The Neumann gap of a polyomino of 26 squares

· · · A · · · · · ·
· · · B · · · · · ·
· · C D E F · · G ·
· · H · · I J K L ·
· · · · M N O P Q R
S T U V W · X · Y ·
· · Z · · · · · · ·

With ∂ψ/∂n = 0 on the boundary of these 26 unit squares, the continuum −∇² has λ₁ = 0. Bound λ₂. Refine the bounds with high-order elements.

Bounds are rounded outwards (lower ones down, upper ones up). Widths come from the printed bounds.

Let m be the mean of ψ on a square. Over adjacent pairs, Σ(m − m′)² ≤ ∫|∇ψ|², and the variance within the squares is at most ∫|∇ψ|²/π². Adding the variances between and within them gives 1/λ₂ ≤ 1/a + 1/π², where a is the gap of the squares' graph Laplacian.

Dropping NO, OP and PQ leaves a tree. Join every pair of squares by its path. By Cauchy–Schwarz, 26/a is at most the largest total length of the paths through one link.

link | smaller side | sizes | each side's summed distances to it | total length
IJ | GJKLOPQRXY | 10, 16 | 22, 58 | 10×16 + 16×22 + 10×58 = 1092
IN | MNSTUVWZ | 8, 18 | 26, 56 | 8×18 + 18×26 + 8×56 = 1060
MN | MSTUVWZ | 7, 19 | 19, 74 | 7×19 + 19×19 + 7×74 = 1012
MW | STUVWZ | 6, 20 | 13, 93 | 6×20 + 20×13 + 6×93 = 938
FI | ABCDEFH | 7, 19 | 17, 66 | 7×19 + 19×17 + 7×66 = 918
JK | GKLPQRY | 7, 19 | 12, 77 | 7×19 + 19×12 + 7×77 = 900
EF | ABCDEH | 6, 20 | 11, 85 | 6×20 + 20×11 + 6×85 = 850
VW | STUVZ | 5, 21 | 8, 113 | 5×21 + 21×8 + 5×113 = 838
DE | ABCDH | 5, 21 | 6, 105 | 5×21 + 21×6 + 5×105 = 756
KL | GLQRY | 5, 21 | 6, 97 | 5×21 + 21×6 + 5×97 = 716
UV | STUZ | 4, 22 | 4, 134 | 4×22 + 22×4 + 4×134 = 712
LQ | QRY | 3, 23 | 2, 119 | 3×23 + 23×2 + 3×119 = 472
TU | ST | 2, 24 | 1, 157 | 2×24 + 24×1 + 2×157 = 386
BD | AB | 2, 24 | 1, 129 | 2×24 + 24×1 + 2×129 = 330
CD | CH | 2, 24 | 1, 129 | 2×24 + 24×1 + 2×129 = 330
JO | OX | 2, 24 | 1, 93 | 2×24 + 24×1 + 2×93 = 258
ST | S | 1, 25 | 0, 181 | 25 + 181 = 206
UZ | Z | 1, 25 | 0, 159 | 25 + 159 = 184
AB | A | 1, 25 | 0, 153 | 25 + 153 = 178
CH | H | 1, 25 | 0, 153 | 25 + 153 = 178
QR | R | 1, 25 | 0, 143 | 25 + 143 = 168
QY | Y | 1, 25 | 0, 143 | 25 + 143 = 168
GL | G | 1, 25 | 0, 123 | 25 + 123 = 148
OX | X | 1, 25 | 0, 117 | 25 + 117 = 142
KP | P | 1, 25 | 0, 107 | 25 + 107 = 132

So a ≥ 1/42 and λ₂ ≥ 0.0237. The full Laplacian has the diagonal (1, 2, 2, 3, 2, 2, 1, 1, 3, 3, 3, 3, 2, 3, 4, 3, 4, 1, 1, 2, 3, 2, 2, 1, 1, 1). With 0.0448 taken off it, the pivots are 0.955, 0.908, 1.96, 1.34, 1.21, 1.13, 0.955, 0.041, 0.193, −2.23, 3.40, 1.61, 1.96, 7.44, 4.21, 2.31, 2.66, 0.580, 0.955, 0.908, 1.85, 1.42, 0.696, 0.687, 0.327, 9.2×10⁻⁵. Only J's is negative, so a > 0.0448 and λ₂ ≥ 0.0445. From above, try a bilinear ψ with these corner values:

  ·   ·   · −16 −16   ·   ·   ·   ·   ·   ·
  ·   ·   · −15 −15   ·   ·   ·   ·   ·   ·
  ·   · −15 −15 −13  −7  −6   ·  −1  −1   ·
  ·   · −16 −15 −12  −6  −3  −1  −1  −1   ·
  ·   · −16 −16   5   2  −1  −1  −1  −1  −1
 21  20  18  15   9   5   0  −1  −1  −1  −1
 21  20  18  16  11   9   0   0  −1  −1   ·
  ·   ·  17  18   ·   ·   ·   ·   ·   ·   ·

Summed from A to Z, ∫|∇ψ|² = (6 + 16 + 4 + 40 + 222 + 52 + 0 + 4 + 186 + 16 + 0 + 0 + 148 + 124 + 4 + 0 + 0 + 0 + 6 + 24 + 40 + 196 + 112 + 4 + 0 + 12)/6 = 608/3, ∫ψ² = (8652 + 7576 + 8374 + 6826 + 3360 + 1114 + 36 + 8932 + 228 + 88 + 36 + 36 + 1066 + 142 + 22 + 36 + 36 + 36 + 15132 + 13008 + 10120 + 5950 + 2656 + 4 + 36 + 10716)/36 = 52109/18 and ∫ψ = 1/4. Without its mean, ψ gives λ₂ ≤ 0.0701. On triangles of diameter h, Crouzeix–Raviart elements with Liu's correction, and conforming linear ones, give these lower and upper bounds:

h | edges | lower | upper | width/upper | time
1 | 180 | 0.0518 | 0.0700 | 26% | 10 ms
1/2 | 672 | 0.0561 | 0.0634 | 12% | 20 ms
1/4 | 2592 | 0.0580 | 0.0610 | 4.9% | 60 ms
1/8 | 10176 | 0.0589 | 0.0601 | 2.0% | 0.4 s (also bounding λ₃ to λ₆)

The finest mesh also proves λ₃ ≥ ρ = 0.0859. For a normalized trial state u of energy Λ < ρ and a field σ with div σ = −Λu and σ·n = 0 on the walls, let η² = ∫|σ − ∇u|². Lehmann–Goerisch gives 1/λ₂ ≤ 1/Λ + ρη²/(Λ²(ρ − Λ)).

degree | triangles | η² | lower | upper Λ | width/upper | time
2 | 104 | 0.0023 | 0.0540 | 0.0611 | 12% | 20 ms
3 | 488, graded | 2.9×10⁻⁵ | 0.059400 | 0.059495 | 0.16% | 70 ms
4 | 872, graded | 7.9×10⁻⁷ | 0.0594712 | 0.05947384 | 0.0044% | 0.2 s